Sobolev-type inequalities for a Coulomb-plus-quadratic potential on the half-line

(a) A particle on the half-line x > 0, with ψ(0) = 0, has H = −d²/dx² + V with V = x²/4 − 4/x (ħ²/2m = 1). E₀ is its lowest energy. Bound E₀ from below by integrals over the classically allowed region.
(b) As in (a), with V = x²/4 − 10/x.

Bounds are rounded outwards (lower ones down, upper ones up), and integrals are rounded up. Gaps and percentages come from the rounded numbers as printed.

(a) Writing ψ = xf(x) makes f a radial function in 3 dimensions, with ∇²f = f″ + 2f′/x and weight x².

On the line, a well −v binds with energy at most κ², where κ^(2p − 1) = Cₚ∫vᵖ, C₁ = 1/2, C₂ = 3/16 and C₃ = 5/36 (Keller's sharp form of Sobolev's inequality). In the variable ln x, H ≥ μ says that the well x²(μ − V) binds with κ ≤ 1/2. V increases, so for μ = V(R) it is enough that Cₚ∫x^(2p − 1)(μ − V)ᵖ dx over (0, R) is at most (1/2)^(2p − 1).

With x = Rs, μ − V = a(1 − s²) + b(1/s − 1), where a = R²/4 and b = 4/R. Let Iₚ = ∫x^(2p − 1)(μ − V)ᵖ over (0, R).

I₁ = R²(a/4 + b/2) = R⁴/16 + 2R. At R = 0.49, with each term rounded up, that is at most 0.0037 + 0.98 = 0.9837, within the allowed 1, so E₀ ≥ (1/4)·0.49² − 4/0.49 > −8.104.

I₂ = R⁴(a²/24 + ab/10 + b²/12) = R⁸/384 + R⁵/10 + 4R²/3. At R = 0.69, with each term rounded up, that is at most 0.0002 + 0.0157 + 0.6348 = 0.6507, within the allowed 2/3, so E₀ ≥ (1/4)·0.69² − 4/0.69 > −5.679.

I₃ = R⁶(a³/120 + 11a²b/420 + 9ab²/280 + b³/60) = R¹²/7680 + 11R⁹/1680 + 9R⁶/70 + 16R³/15. At R = 0.58, with each term rounded up, that is at most 0.0001 + 0.0001 + 0.0049 + 0.2082 = 0.2133, within the allowed 9/40, so E₀ ≥ (1/4)·0.58² − 4/0.58 > −6.813.

Upper bound. The mean energy of any trial state is at least E₀. The state f = e^(−ax) has ⟨xⁿ⁺¹⟩/⟨xⁿ⟩ = (n + 3)/(2a), and kinetic energy a². So ⟨H⟩ = a² + 3/(4a²) − 4a, which has a minimum near a = 2.08, and a = 2 gives E₀ ≤ 4 + 3/16 − 8 = −61/16 < −3.812.

So −5.679 ≤ E₀ ≤ −3.812, a gap of 43% of the kinetic energy (4.32). Numerically (uncertified) E₀ ≈ −3.8248. On the same scale the lower bounds −8.104, −5.679 and −6.813 miss it by 99%, 43% and 69%, and the upper by 0.30%.

(b) With x = Rs, μ − V = a(1 − s²) + b(1/s − 1), where a = R²/4 and b = 10/R.

I₁ = R²(a/4 + b/2) = R⁴/16 + 5R. At R = 0.195, with each term rounded up, that is at most 0.0001 + 0.975 = 0.9751, within the allowed 1, so E₀ ≥ (1/4)·0.195² − 10/0.195 > −51.273.

I₂ = R⁴(a²/24 + ab/10 + b²/12) = R⁸/384 + R⁵/4 + 25R²/3. At R = 0.275, with each term rounded up, that is at most 0.0001 + 0.0004 + 0.6303 = 0.6308, within the allowed 2/3, so E₀ ≥ (1/4)·0.275² − 10/0.275 > −36.345.

I₃ = R⁶(a³/120 + 11a²b/420 + 9ab²/280 + b³/60) = R¹²/7680 + 11R⁹/672 + 45R⁶/56 + 50R³/3. At R = 0.235, with each term rounded up, that is at most 0.0001 + 0.0001 + 0.0002 + 0.2163 = 0.2167, within the allowed 9/40, so E₀ ≥ (1/4)·0.235² − 10/0.235 > −42.540.

Upper bound. The state f = e^(−ax) has ⟨xⁿ⁺¹⟩/⟨xⁿ⟩ = (n + 3)/(2a), and kinetic energy a². So ⟨H⟩ = a² + 3/(4a²) − 10a, which has a minimum near a = 5.01, and a = 5 gives E₀ ≤ 25 + 3/100 − 50 = −2497/100 = −24.97.

So −36.345 ≤ E₀ ≤ −24.970, a gap of 45% of the kinetic energy (25.1). Numerically (uncertified) E₀ ≈ −24.9701. On the same scale the lower bounds −51.273, −36.345 and −42.540 miss it by 105%, 45% and 70%, and the upper by under 0.001%.